A particle in a dodecomino

· A · · ·
B C D E F
G H I · ·
J K · · ·
L · · · ·

A to L are unit squares. Bound the lowest eigenvalue λ of the continuum −∇² in the lettered region, with ψ = 0 on its walls. Which shared edges matter most to the lower bound?

Bounds are rounded outwards (lower ones down, upper ones up). Gaps, losses and percentages come from the printed bounds.

Enlarging the region lowers λ, so the enclosing 5×5 box gives λ ≥ π²(1/25 + 1/25) ≥ 0.7895. Rounding it into a disc of the same area 12 also lowers it (Faber–Krahn), so λ ≥ 2.4048²π/12 ≥ 1.514. Along a wall-to-wall chord of length ℓ, the kinetic energy is at least π²/ℓ² per unit probability. Summed over the axis-parallel chords through a point, 1/ℓ² is 1/25 + 1/16 = 41/400 in B and C; 1/16 + 1/9 = 25/144 in G and H; 1/25 + 1/4 = 29/100 in D; 1/16 + 1/4 = 5/16 in J and K; 1/9 + 1/4 = 13/36 in I; 1/25 + 1 = 26/25 in E and F; and no less in A and L. So λ ≥ 41π²/400 ≥ 1.011.

The inscribed 3×2 rectangle BCDGHI gives λ ≤ 13π²/36 ≤ 3.565. A better trial state mixes the normalized ground states of three rectangles, each extended by zero: u₁ on BCDGHI (3×2, level 3.565), u₂ on BCGHJK (2×3, level 3.565) and u₃ on ACHK (1×4, level 10.49). Where they overlap, (∫uᵢuⱼ, ∫∇uᵢ·∇uⱼ) is (0.656, 1.44) for u₁u₂; (0.607, 1.05) for u₁u₃; (0.534, 1.65) for u₂u₃. These are rounded to the safe side, and ψ = 10u₁ + 9u₂ + u₃ has ∫ψ² ≥ 321.832 and ∫|∇ψ|² ≤ 965.655, so λ ≤ 3.001.

Hersch's method gives each shared edge its own number p, and adds p∫ψ² over that edge to the energy on one side and −p∫ψ² on the other, which changes nothing in total. Each square then separates into intervals with these Robin coefficients at their ends (∞ at walls), and λ is at least the lowest square's level. The table gives each interval's two coefficients and its ground state, with rounded constants and coordinates measured within the square, and adds up the exact levels, each rounded down.

square | x ends: ground state | y ends: ground state | level ≥
A | (∞, ∞): sin(πx) | (−2.76, ∞): sinh(2.74(1−y)) | 9.869 − 7.491 = 2.378
B | (∞, −0.8): sin(0.759x) | (−0.31, ∞): sin(1.34(1−y)) | 0.576 + 1.806 = 2.382
C | (0.8, 0.81): cos(1.19x − 0.59) | (−0.26, 2.76): sin(0.971(1−y) + 0.34) | 1.415 + 0.942 = 2.357
D | (−0.81, 2.74): sinh(0.421(1−x) + 0.15) | (0.04, ∞): sin(1.60(1−y)) | −0.177 + 2.546 = 2.369
E | (−2.74, 2.76): sinh(2.74(1−x) + 2.8) | (∞, ∞): sin(πy) | −7.508 + 9.869 = 2.361
F | (−2.76, ∞): sinh(2.74(1−x)) | (∞, ∞): sin(πy) | −7.491 + 9.869 = 2.378
G | (∞, −0.43): sin(1.24x) | (0.61, 0.31): cos(0.915y − 0.59) | 1.527 + 0.836 = 2.363
H | (0.43, 1.01): cos(1.11x − 0.37) | (1.14, 0.26): cos(1.06y − 0.82) | 1.229 + 1.126 = 2.355
I | (−1.01, ∞): sinh(0.173(1−x)) | (∞, −0.04): sin(1.54y) | −0.031 + 2.386 = 2.355
J | (∞, −0.18): sin(1.45x) | (2.76, −0.61): sin(0.519y + 0.19) | 2.093 + 0.269 = 2.362
K | (0.18, ∞): sin(1.68(1−x)) | (∞, −1.14): sinh(0.657y) | 2.814 − 0.432 = 2.382
L | (∞, ∞): sin(πx) | (∞, −2.76): sinh(2.74y) | 9.869 − 7.491 = 2.378

Hence λ ≥ 2.355, set by H and I. Subdividing tightens this. Each row below uses the optimal p on its grid for the lower bound, and Rayleigh–Ritz with piecewise biquadratic functions for the upper one. Graded parts grow as 1:3:5:… from both ends.

parts per side | numbers p | functions | lower | upper | gap/upper | time
1 | 14 | 29 | 2.362 | 2.588 | 8.7% | 7 ms
2 equal | 76 | 153 | 2.434 | 2.561 | 5.0% | 20 ms
4 equal | 344 | 689 | 2.489 | 2.550 | 2.4% | 40 ms
8 equal | 1456 | 2913 | 2.518 | 2.546 | 1.1% | 0.2 s
8 graded | 1456 | 2913 | 2.529 | 2.544 | 0.59% | 0.2 s
16 graded | 5984 | 11969 | 2.5387 | 2.5426 | 0.15% | 0.9 s

The certificate's 2.355 closes 82% of the gap between Faber–Krahn's 1.514 and the upper bound 2.5426.

The undivided squares give 2.362 with optimal p. Here one edge at a time is held at p = 0, a plain Neumann cut, and the others are re-optimized.

edge | size of its best p | λ ≥ | loss
A–C | 2.76 | 2.004 | 0.358
H–K | 1.15 | 2.070 | 0.292
H–I | 1.01 | 2.095 | 0.267
C–D | 0.81 | 2.222 | 0.140
B–C | 0.80 | 2.222 | 0.140
G–H | 0.43 | 2.268 | 0.094
D–E | 2.74 | 2.279 | 0.083
J–L | 2.76 | 2.294 | 0.068
G–J | 0.61 | 2.316 | 0.046
C–H | 0.26 | 2.319 | 0.043
B–G | 0.31 | 2.345 | 0.017
J–K | 0.18 | 2.357 | 0.005
E–F | 2.76 | 2.362 | <0.001
D–I | 0.03 | 2.362 | <0.001